The 5fσ level of ClC²²⁺ at R = 0.8 bohr

An electron in ℝ³ has H = −½Δ − 17/r_A − 6/r_B in atomic units, with A and B fixed 0.8 apart. In ξ = (r_A+r_B)/0.8 and η = (r_B−r_A)/0.8, 5fσ has axial angular momentum m = 0, one node in ξ and 3 nodes in η. We enclose the 5fσ eigenvalue E.

Bounds are rounded outwards (lower ones down, upper ones up). Gaps and percentages come from the printed numbers, unless stated otherwise.

At R = 0 the level is the 5f state of charge 23, at −529/50. 2sσ, 3pσ, 4dσ and 5fσ never cross, so at large R they end at −289/8 (n = 2 on A), −289/18 (n = 3 on A), −289/32 (n = 4 on A) and −289/50 (n = 5 on A), 5fσ with parabolic numbers n₁ = 1, n₂ = 3.

With E = −(25/8)p², 2r_Ar_B(H−E) splits into
X = −∂(ξ²−1)∂ + p²(ξ²−1) − 18.4ξ on ξ > 1 and Y = −∂(1−η²)∂ + p²(1−η²) − 8.8η on |η| < 1.
Let α be X's second eigenvalue, and β Y's fourth. Both grow with p, and they cancel at the p of 5fσ. So any p and λ with α ≥ λ ≥ −β prove E ≥ −(25/8)p², and the reverse inequalities prove the reverse.

For a lower bound take p = 2.04 and λ = −14.8, and put ν = 18.4/2p = 230/51 and x = 4.08(ξ−1). Expand in Laguerre functions, f = e^(−x/2) Σ cₖLₖ(x). X is the diagonal 8.16(k+1/2) − ν(ν−1) − 18.4, plus D†D with D = x d/dx + x/2 − 179/51. D†D is a sum of squares that link neighbouring k. Dropping the squares that reach k ≥ 4 can only lower X + 14.8. It leaves a diagonal tail ≥ 17.2 and this form, exact in the proof and rounded here:
−15.35c₀² − 7.189c₁² + 0.9715c₂² + 9.131c₃² + (3.510c₀ + c₁)² + (2.510c₁ + 2c₂)² + (1.510c₂ + 3c₃)².
Gaussian elimination, here and below on the exact form, gives the pivots −3.03 (c₀), 4.18 (c₁), 1.22 (c₂), 1.29 (c₃). Each negative one counts an eigenvalue under λ, and with one negative pivot, α ≥ −14.8.

On series Σ (2l+1)uₗPₗ(η) of Legendre polynomials, Y − 14.8 has the form Σ [(2l+1)(l²+l−23.6)uₗ² + 8.8(l+1)(uₗ−uₗ₊₁)² + 4.1616(l+1)(l+2)(uₗ−uₗ₊₂)²/(2l+3)]. Dropping the squares that reach l ≥ 7 leaves a tail ≥ 32.4 and this symmetric 7×7 band matrix:
l | diagonal | to l+1 | to l+2 | pivot
0 | −12.03 | −8.8 | −2.774 | −12.0
1 | −33.41 | −17.6 | −4.994 | −27.0
2 | −34.09 | −26.4 | −7.134 | −24.5
3 | −5.358 | −35.2 | −9.248 | 18.2
4 | 65.28 | −44 | −11.35 | 23.2
5 | 176.4 | −52.8 | – | 24.4
6 | 303.3 | – | – | 26.5
With 3 negative pivots, β ≥ 14.8 and E ≥ −(25/8)(2.04)² ≥ −13.01.

For an upper bound keep every square, but set the coefficients with k ≥ 4 or l ≥ 7 to zero, which can only raise α and β. At p = 2.03, λ = −14.85 and ν = 920/203, X + 14.85 gives
−15.50c₀² − 7.377c₁² + 0.7428c₂² + 8.863c₃² + (3.532c₀ + c₁)² + (2.532c₁ + 2c₂)² + (1.532c₂ + 3c₃)² + (0.5320c₃)²,
with pivots −3.02 (c₀), 4.16 (c₁), 0.928 (c₂), −4.61 (c₃), so α < −14.85. Y − 14.85 gives Σ [(2l+1)(l²+l−23.65)uₗ² + 8.8(l+1)(uₗ−uₗ₊₁)² + 4.1209(l+1)(l+2)(uₗ−uₗ₊₂)²/(2l+3)]:
l | diagonal | to l+1 | to l+2 | pivot
0 | −12.10 | −8.8 | −2.747 | −12.1
1 | −33.60 | −17.6 | −4.945 | −27.2
2 | −34.44 | −26.4 | −7.064 | −24.9
3 | −5.847 | −35.2 | −9.158 | 17.4
4 | 64.65 | −44 | −11.24 | 19.9
5 | 189.1 | −52.8 | – | 9.34
6 | 379.6 | – | – | −421
With 4 negative pivots, β < 14.85 and E < −12.87.

Keeping N Laguerre and L Legendre terms, and tuning p, gives these bounds on E. The spreads are the distances between the two bounds on α, and on β, at the true p.
N | L | α spread | β spread | lower | upper | gap/(−E) | time
0 | 0 | – | – | −34.9 | none | – | 5 ms
3 | 5 | 0.5 | 2 | −14.4 | −12.3 | 16% | 7 ms
4 | 7 | 0.004 | 0.04 | −12.983 | −12.942 | 0.32% | 6 ms
4 | 9 | 0.004 | 8×10⁻⁵ | −12.9480 | −12.9445 | 0.027% | 7 ms
5 | 9 | 1×10⁻⁵ | 8×10⁻⁵ | −12.946213 | −12.946127 | 0.00066% | 8 ms
6 | 11 | 3×10⁻⁷ | 4×10⁻⁸ | −12.94613551 | −12.94613523 | 2.2×10⁻⁶% | 8 ms
The first row, with no squares, solves 6p + 9.2/p − 84.64/p² = 15.2. With long cuts but one whole group of squares omitted, the bound is −23.4 without 8.8(1−η) (81% too low), −17.5 without D†D (35% too low) and −15.0 without p²(1−η²) (16% too low).

Uncertified, the eigenfunctions of X and Y for 5fσ have ⟨ξ⟩ = 1.808, ⟨ξ²⟩ = 4.085, ⟨η⟩ = −0.184 and ⟨η²⟩ = 0.522. So ⟨1/r_A⟩ = (5/2)(1.808 − 0.184)/(4.085 − 0.522) = 1.14, ⟨1/r_B⟩ = (5/2)(1.808 + 0.184)/(4.085 − 0.522) = 1.40. Their unrounded values give ⟨−½Δ⟩ = 14.8 and, by the virial theorem, dE/dR = −2.3.

Changing the number of ξ nodes from 1, cuts that reach a gap of 0.01% before rounding give:
level | ξ, η nodes | p | N | L | E
4fσ | 0, 3 | 2.7 | 3 | 9 | [−22.104, −22.102]
5fσ | 1, 3 | 2.0 | 5 | 9 | [−12.947, −12.946]
6fσ | 2, 3 | 1.7 | 6 | 8 | [−8.5809, −8.5803]
7fσ | 3, 3 | 1.4 | 7 | 8 | [−6.1267, −6.1264]
8fσ | 4, 3 | 1.2 | 11 | 8 | [−4.6009, −4.6007]
Written as −529/(2(n−δ)²), their midpoints have the quantum defects δ ≈ 0.541, 0.480, 0.448, 0.429 and 0.418.